Ground-state bootstrap of a loop of three Josephson junctions

Superconducting islands 1 and 2 and the ground, 0, are joined by the junctions 1–0 (area 0.75), 1–2 (flux phase π) and 2–0. A junction of the default area, 1, has capacitance C and Josephson energy 2, in units of e²/2C. A further capacitance 0.5C joins each of 1–0 and 2–0. H = 4nᵀc⁻¹n + V, where c is the capacitance matrix in units of C, nⱼ = −i ∂/∂φⱼ counts Cooper pairs, with no cut-off, and
  V = −1.5 cos φ₁ − 2 cos φ₂ + 2 cos(φ₁ − φ₂).
Bound the ground energy E₀ on both sides.

Bounds, including derived ones, are rounded outwards (lower ones down, upper ones up). Gaps and growth factors come from the printed numbers.

Here c = [2.25, −1; −1, 2.5], so the charging energy is (80n₁² + 64n₁n₂ + 72n₂²)/37. The ground state is invariant under (φ₁, φ₂) → (−φ₁, −φ₂). For an angle θ, write i[H, θ] = 2κm with [θ, m] = i, and V′ = i[m, V]. The stationarity of m sin tθ is the recursion 2κt⟨m cos tθ m⟩ = ⟨V′ sin tθ⟩ − ½κt³⟨cos tθ⟩. For instance, at t = 1:
  θ = φ₁: κ = 80/37, m = n₁ + 0.4n₂, V′ = 1.5 sin φ₁ + 0.8 sin φ₂ − 1.2 sin(φ₁ − φ₂)
    ⟨m cos θ m⟩ = (555 − 800⟨cos φ₁⟩ − 444⟨cos φ₂⟩ − 555⟨cos 2φ₁⟩ − 296⟨cos(φ₁ + φ₂)⟩ + 296⟨cos(φ₁ − φ₂)⟩ + 444⟨cos(2φ₁ − φ₂)⟩)/3200
  θ = φ₁ − φ₂: κ = 88/37, m = (6n₁ − 5n₂)/11, V′ = (9 sin φ₁ − 10 sin φ₂ − 22 sin(φ₁ − φ₂))/11
    ⟨m cos θ m⟩ = (−814 + 370⟨cos φ₁⟩ + 333⟨cos φ₂⟩ − 968⟨cos(φ₁ − φ₂)⟩ − 333⟨cos(2φ₁ − φ₂)⟩ − 370⟨cos(φ₁ − 2φ₂)⟩ + 814⟨cos(2φ₁ − 2φ₂)⟩)/3872
  θ = φ₂: κ = 72/37, m = (4n₁ + 9n₂)/9, V′ = (6 sin φ₁ + 18 sin φ₂ + 10 sin(φ₁ − φ₂))/9
    ⟨m cos θ m⟩ = (333 − 185⟨cos φ₁⟩ − 324⟨cos φ₂⟩ − 111⟨cos(φ₁ + φ₂)⟩ + 111⟨cos(φ₁ − φ₂)⟩ − 333⟨cos 2φ₂⟩ + 185⟨cos(φ₁ − 2φ₂)⟩)/1296

For a real periodic F, H is the local energy ε = (H exp F)/exp F plus a positive form in the operators ∂ⱼ − ∂ⱼF. Take
  F = 0.33 cos φ₁ + 0.51 cos φ₂ − 0.48 cos(φ₁ − φ₂)
  ∂₁F = −0.33 sin φ₁ + 0.48 sin(φ₁ − φ₂)
  ∂₂F = −0.51 sin φ₂ − 0.48 sin(φ₁ − φ₂)
  ε = (−59643 − 48270 cos φ₁ − 74192 cos φ₂ + 10890 cos 2φ₁ + 13464 cos(φ₁ + φ₂) + 65936 cos(φ₁ − φ₂) + 23409 cos 2φ₂ − 19008 cos(2φ₁ − φ₂) − 24480 cos(φ₁ − 2φ₂) + 25344 cos(2φ₁ − 2φ₂))/92500
A sum of squares proves ε ≥ −1.4, so E₀ ≥ −1.4. With more harmonics,
  F = 0.33 cos φ₁ + 0.6 cos φ₂ − 0.53 cos(φ₁ − φ₂) − 0.02 cos 2φ₂ + 0.02 cos(φ₁ − 2φ₂) − 0.02 cos(2φ₁ − 2φ₂)
  ε = (−74629 − 40470 cos φ₁ − 48300 cos φ₂ + 10730 cos 2φ₁ + 13720 cos(φ₁ + φ₂) + 44536 cos(φ₁ − φ₂) + 17736 cos 2φ₂ − 18588 cos(2φ₁ − φ₂) − 1056 cos(φ₁ + 2φ₂) − 17160 cos(φ₁ − 2φ₂) − 4320 cos 3φ₂ + 13563 cos(2φ₁ − 2φ₂) + 5480 cos(φ₁ − 3φ₂) + 144 cos 4φ₂ − 1584 cos(3φ₁ − 2φ₂) − 5792 cos(2φ₁ − 3φ₂) − 224 cos(φ₁ − 4φ₂) + 4664 cos(3φ₁ − 3φ₂) + 280 cos(2φ₁ − 4φ₂) − 256 cos(3φ₁ − 4φ₂) + 176 cos(4φ₁ − 4φ₂))/92500
Now ε ≥ −1.3, so E₀ ≥ −1.3.

At level L, an operator O combines products of up to L of V's exponentials, and of up to L − 1 with one nⱼ. Every state has ⟨O†O⟩ ≥ 0, and the ground state is stationary and has ⟨O†[H, O]⟩ ≥ 0 too. The least and greatest ⟨H⟩ that they allow bound E₀, by exactly checked semidefinite duals. The gap is from the lower bound to the best trial energy, relative to the energy gained from V, −E₀ ≈ 1.15.

L | operators | lower, from ⟨O†O⟩ alone | lower | upper | gap | seconds
1 | 9 | −1.484 | −1.288 | none | 0.12 | 0.05
2 | 33 | −1.162 | −1.1485 | −0.299 | 0.0011 | 0.2
3 | 75 | −1.14799 | −1.1472176 | −0.512 | 1.8×10⁻⁶ | 3

Trial states give E₀ ≤ −0.790 (a product state) and E₀ ≤ −1.1472155 (all |nⱼ| ≤ 15). The bootstrap's upper bound can't pass about −0.74, the ground energy with n shifted by (0.5, 0), whose commutators are the same. With constraints left out at level 2:

restriction | lower | distance from the best trial energy grows by
no exponential multiplies an nⱼ | −1.169 | ×17
only multiples of one term's angle | −1.1500 | ×2.2
no product of two exponentials | −1.170 | ×18
no new operator uses φ₁ | −1.1553 | ×6.3
no new operator uses φ₁ − φ₂ | −1.173 | ×20

The constraints bound other means too. The last two columns are uncertified.

mean of | certified at level 2, with ⟨H⟩ ≤ the trial energy | an optimum of ⟨O†O⟩ ≥ 0 at level 1 | product state
cos φ₁ | [0.064, 0.094] | 0.15 | 0.16
cos(φ₁ − φ₂) | [−0.361, −0.331] | −0.41 | 0.091
cos φ₂ | [0.417, 0.450] | 0.47 | 0.58
n₁² | [0.105, 0.118] | 0.12 | 0.013
n₁n₂ | [−0.102, −0.087] | −0.092 | 0 within 10⁻⁴
n₂² | [0.223, 0.243] | 0.21 | 0.20

O = 0.9 sin φ₁ − sin φ₂ + 0.7 sin(φ₁ − φ₂) has zero mean, ⟨O[H, O]⟩ ≤ 2.926 and ⟨O²⟩ ≥ 2.005, so E₁ − E₀ ≤ 1.460 (diagonalization gives 1.341). With a flux phase of 0 on junction 1–2 instead, level 2 and a trial state put E₀ in [−2.3763, −2.3690], lower by at least 1.22. With a flux phase of π/2 on junction 1–2 instead, level 2 and a trial state put E₀ in [−1.9168, −1.9123], lower by at least 0.765. The harmonic approximation min V + ½Σω, with min V ≈ −2.833 and ω ≈ 1.88, 2.95, gives −0.418, which is provably too high.